A moment hierarchy for V₁₅ as a triangle between two hexagons

All 15 sites are V⁴⁺ (s = 1/2). H = Σ J Sᵢ·Sⱼ over 24 bonds (model values, cm⁻¹):
J = 500 on 1–2, 3–4, 5–6, 7–8, 9–10, 11–12
J = 150 on 1–3, 1–5, 3–5, 7–9, 7–11, 9–11
J = 20 on 1–6, 2–3, 2–13, 4–5, 4–14, 6–15, 7–12, 8–9, 8–13, 10–11, 10–14, 12–15
It has 32,768 states and 6 site symmetries. Enclose its ground-state energy E₀.

Bounds are rounded outwards (lower ones down, upper ones up). Gaps and percentages come from the printed bounds.

Luttinger–Tisza. As a matrix, J + diag(μ) ⪰ 0 for μ = 641 on {1,3,5,7,9,11}, 511 on {2,4,6,8,10,12} and 41 on {13,14,15}. Then H + ½Σ μSᵢ² is a sum of squares, and E₀ ≥ −½Σ μ s(s+1) = −½(6×641×0.75 + 6×511×0.75 + 3×41×0.75) ≥ −2638.2. With s² instead, unentangled states have ⟨H⟩ ≥ −879.4.

Or split H into solvable pieces and their symmetry images, and add up the minima. S(A) sums the spins on the sites A:
  130 S₁·S(2,3) ≥ −130×(1/2)×(1 + 1) = −130; likewise S₃·S(4,5), S₅·S(1,6), S₇·S(8,9), S₉·S(10,11) and S₁₁·S(7,12)
  10 S(1,2,3)² ≥ 10×(1/2)×(3/2) = 7.5; likewise S(1,5,6)², S(3,4,5)², S(7,8,9)², S(7,11,12)² and S(9,10,11)²
  20 S₂·S(1,13) ≥ −20×(1/2)×(1 + 1) = −20; likewise S₄·S(3,14), S₆·S(5,15), S₈·S(7,13), S₁₀·S(9,14) and S₁₂·S(11,15)
  330 S₁·S₂ ≥ −330×(1/2)×(1/2 + 1) = −247.5; likewise S₃·S₄, S₅·S₆, S₇·S₈, S₉·S₁₀ and S₁₁·S₁₂
Pairs in several pieces get their full J: 330 + 130 + 2×20 = 500 on 1–2; 130 + 20 = 150 on 1–3 (and pairs equivalent by symmetry). Subtract the squares' s(s+1) terms, 180×0.75 = 135. So E₀ ≥ −6×130 + 6×7.5 − 6×20 − 6×247.5 − 135 = −2475. Luttinger–Tisza's optimum would make 130 S₁·S(2,3) ≈ −146, below its minimum.

From above, couple spins of sizes a and b to c (a ⊗ b → c), step by step. In a coupled state Sᵢ acts as gᵢS(A) (projection theorem), with g = 1 at first. Joining A to B adds the energy K times the product S(A)·S(B), where K = Σ J gᵢgⱼ over the bonds between them:
  S₁₄ with S₁₅, 1/2 ⊗ 1/2 → 0: product (0 − 0.75 − 0.75)/2 = −0.75, K = 0, energy 0.
  S₁ with S₂, 1/2 ⊗ 1/2 → 0: product (0 − 0.75 − 0.75)/2 = −0.75, K = 500, energy −375.
  S₅ with S₆, 1/2 ⊗ 1/2 → 0: product (0 − 0.75 − 0.75)/2 = −0.75, K = 500, energy −375.
  S₁₁ with S₁₂, 1/2 ⊗ 1/2 → 0: product (0 − 0.75 − 0.75)/2 = −0.75, K = 500, energy −375.
  S₇ with S₈, 1/2 ⊗ 1/2 → 0: product (0 − 0.75 − 0.75)/2 = −0.75, K = 500, energy −375.
  S₃ with S₄, 1/2 ⊗ 1/2 → 0: product (0 − 0.75 − 0.75)/2 = −0.75, K = 500, energy −375.
  S₉ with S₁₀, 1/2 ⊗ 1/2 → 0: product (0 − 0.75 − 0.75)/2 = −0.75, K = 500, energy −375.
So E₀ ≤ −6×375 = −2250, with S = 1/2 carried by S₁₃.

Matrix-product states of spin 1/2 keeping 10 and 28 multiplets (0.8 s) certify E₀ ≤ −2270.243 and −2270.243. From below, minimize ⟨H⟩ over moments that obey ⟨O†O⟩ ≥ 0 for O in a growing span of operators, and two commutator conditions that any ground state meets. Quadratics are Sᵢ·Sⱼ, Sᵢ×Sⱼ and the symmetric traceless tensors SᵢᵃSⱼᵇ. Gaps are relative to the best trial energy, −2270.243:
  the identity and the 15 spins, which is Luttinger–Tisza with the best μ (19 moments, <0.1 s): E₀ ≥ −2633.9, gap 16%
  + quadratics on the 24 bonds (130 moments, 0.2 s): E₀ ≥ −2270.75, gap 0.022%
  + quadratics on 51 pairs within distance 2 (444 moments, 1 s): E₀ ≥ −2270.36, gap 0.0052%
  + quadratics on all 105 pairs (712 moments, 7 s): E₀ ≥ −2270.281, gap 0.0017%
  + ⟨[H, Sᵢ·Sⱼ×Sₖ]⟩ = 0 (712 moments, 7 s): E₀ ≥ −2270.266, gap 0.0010%
  + ⟨[O†, [H, O]]⟩ ≥ 0 (712 moments, 33 s): E₀ ≥ −2270.260, gap <0.001%
  + Sᵢ(Sⱼ·Sₖ) and Sᵢ·Sⱼ×Sₖ on connected sites (1902 moments, 46 s): E₀ ≥ −2270.246, gap <0.001%
So −151.3498 ≤ E₀/15 ≤ −151.3495. Entanglement gains at least −879.4 + 2270.243 = 1390.843 cm⁻¹, and the enclosure's width, 0.003, is <0.001% of that.

The quadratics gain 363.619 in reaching −2270.281. That bound barely changes without Sᵢ·Sⱼ, barely changes without Sᵢ×Sⱼ and barely changes without the tensors.

Uncertified mean ⟨Sᵢ·Sⱼ⟩ in the last relaxation (trial state in brackets), for 51 of the 105 pairs:
  distance 1: −0.743 (−0.743) on 6 pairs like 1–2, −0.049 (−0.049) on 6 pairs like 1–3, 0.045 (0.045) on 6 pairs like 1–6, −0.017 (−0.017) on 6 pairs like 2–13
  distance 2: 0.046 (0.046) on 6 pairs like 1–4, 0.017 (0.017) on 6 pairs like 1–13, −0.006 (−0.006) on 6 pairs like 1–15
  distance 3: −0.0004 (−0.0004) on 6 pairs like 1–8
  distance 4: 0.0004 (0.0004) on 3 pairs like 1–7
The pieces' gap of 9.0% arises as the trial state's unrounded correlations give 130 S₁·S(2,3) ≈ −103 against −130, 10 S(1,2,3)² ≈ 7.57 against 7.5, 20 S₂·S(1,13) ≈ −15.2 against −20 and 330 S₁·S₂ ≈ −245.3 against −247.5.

With ⟨H⟩ at most the trial energy, quadratics and commutators certify that in any ground state ⟨Sᵢ·Sⱼ⟩, averaged over the 6 pairs like 1–6, is in [0.045, 0.046], out of [−0.75, 0.25]. Likewise S(S+1) ≤ 1.1, so the total spin is 1/2.